Stability against breakup of charges (−2, +2, +3, −2) of masses (3, 1.5, 1, 1)

Four point charges move in continuous three-dimensional space, with H = Σ pᵢ²/2mᵢ + Σᵢ<ⱼ qᵢqⱼ/rᵢⱼ and ħ = 1. Particles 1 to 4 have charges −2, +2, +3, −2 and masses 3, 1.5, 1, 1. E is the bottom of the spectrum, at zero total momentum. Labels such as 12 name groups of particles. Is there a bound state, and by how much?

All bounds are rounded outwards (lower ones down, upper ones up), with T and the required −V rounded up. Percentages come from the printed numbers and, except the first trial function's, are rounded down.

By the HVZ theorem the continuum starts at the lowest breakup into two fragments. A trial energy proves binding only against lower bounds on those. A fragment with no attraction counts as 0, and a pair with attraction −g/r and ν = 1/mᵢ + 1/mⱼ has −g²/(2ν). Triples are bounded below by a verified local energy (Barta) or by their pairs. Upper bounds come from Gaussians or from their own breakups. Rounded outwards:
12: g = 4, ν = 1, energy −8
13: g = 6, ν = 4/3, energy −13.5
24: g = 4, ν = 5/3, energy −4.8
34: g = 6, ν = 2, energy −9
123: [−13.5229, −13.5000], not shown to be below its pair 13
124: [−8.0135, −8.0000], not shown to be below its pair 12
134: [−15.5296, −15.4926], at least 14% below its pair 13
234: [−9.0165, −9.0000], not shown to be below its pair 34

The breakups are:
fragments | their charges | energy
13 + 24 | +1, 0 | −18.3
12 + 34 | 0, +1 | −17
134 + 2 | −1, +2 | [−15.5296, −15.4926]
123 + 4 | +3, −2 | [−13.5229, −13.5000]
234 + 1 | +3, −2 | [−9.0165, −9.0000]
124 + 3 | −2, +3 | [−8.0135, −8.0000]
14 + 23 | −4, +5 | 0
The lowest is 13 + 24.

A first trial function is exp(−Σ aᵢⱼrᵢⱼ²), with a₁₂ = 0.031, a₁₃ = 5.7, a₂₄ = 1.6, a₃₄ = 0.017 and the rest zero. Its kinetic energy is (3/2)Σaν ≈ (3/2)(0.031 × 1 + 5.7 × 4/3 + 1.6 × 5/3 + 0.017 × 2) ≈ 15.50. Each ⟨1/r⟩ is √(8/(πΩ)), where Ω is the pair's resistance in a network of conductances aᵢⱼ: Ω₁₂ = 20.93, Ω₁₃ = 0.1751, Ω₁₄ = 21.11, Ω₂₃ = 20.98, Ω₂₄ = 0.6207, Ω₃₄ = 21.16. The potential energy is −4 × 0.3488 − 6 × 3.814 + 4 × 0.3473 + 6 × 0.3484 − 4 × 2.025 − 6 × 0.3469 ≈ −30.98. The total, about −15.48, is 15% short of −18.3000.

Sums of such Gaussians, with every aᵢⱼ locally optimized as a random search adds terms, under a growing cap on their widths, give in ball arithmetic the upper bounds U. Margins are relative, and rounded down.
Gaussians | U | margin below −18.3000 | seconds
1 | −15.51 | −15.3% | 0.05
3 | −17.71 | −3.23% | 0.2
8 | −18.24 | −0.328% | 0.5
20 | −18.2942 | −0.0317% | 1.2
60 | −18.5976 | 1.62% | 2.5
200 | −18.6167 | 1.73% | 9.7

U first passes −18.3000 with 60 Gaussians. The system is bound, by at least 0.316. A separate splitting of H into triples gives E ≥ −20.797, so the binding energy is at most 2.50.

In the last trial state (⟨1/r⟩ is rounded so as to raise the energy, and ⟨r⟩ is uncertified):
pairs | qᵢqⱼ | ⟨1/r⟩ | ⟨r⟩ | ⟨r⟩ of the pair alone
12 | −4 | 1.9053 | 0.894 | 0.375
13 | −6 | 3.9560 | 0.405 | 0.333
14 | +4 | 1.5477 | 0.908 | –
23 | +6 | 1.3403 | 1.00 | –
24 | −4 | 2.1454 | 0.693 | 0.625
34 | −6 | 1.9210 | 0.864 | 0.500
Its potential energy is thus V ≤ −37.232, and its kinetic energy is found to be T ≤ 9.9202/m₁ + 3.6281/m₂ + 9.2299/m₃ + 3.6615/m₄. For other masses the same state, best dilated, gives E ≤ −V²/(4T). That proves binding if it's below each breakup whose fragments don't have opposite charges, since a 1/r tail binds any that do. For example:
change | T | E ≤ | those breakups ≥ | verdict
m₁ × 0.8 | 19.444 | −17.823 | −17.506 (13 + 24) | bound
m₁ × 1.25 | 17.956 | −19.300 | −19.011 (13 + 24) | bound
m₂ × 0.8 | 19.222 | −18.029 | −17.864 (13 + 24) | bound
m₂ × 1.25 | 18.134 | −19.110 | −18.718 (13 + 24) | bound
m₃ × 0.8 | 20.925 | −16.561 | −16.169 (13 + 24) | bound
m₃ × 1.25 | 16.771 | −20.663 | −20.683 (13 + 24) | undecided
m₄ × 0.8 | 19.533 | −17.742 | −17.674 (13 + 24) | bound
m₄ × 1.25 | 17.885 | −19.376 | −18.955 (13 + 24) | bound
At the original masses it's enough that −V ≥ 36.916 > √(4 × 18.617 × 18.3000). The repulsions add up to at most 14.24 and can only raise thresholds, so they could all be 2.2% stronger.

Suppose that only one level of the trial state's symmetry lay below ρ = −18.3000, which isn't proved. With the state's variance of 14.9 and ρ − U ≥ 0.316, Temple's inequality would give E ≥ −18.61673 − 14.9/0.316 ≥ −65.8, no better than −20.797. A further calculation, which weights the residual by the inverse kinetic energy (Lehmann and Goerisch), would give −18.732. Without the hypothesis, this shows only that some level lies between that value and ρ.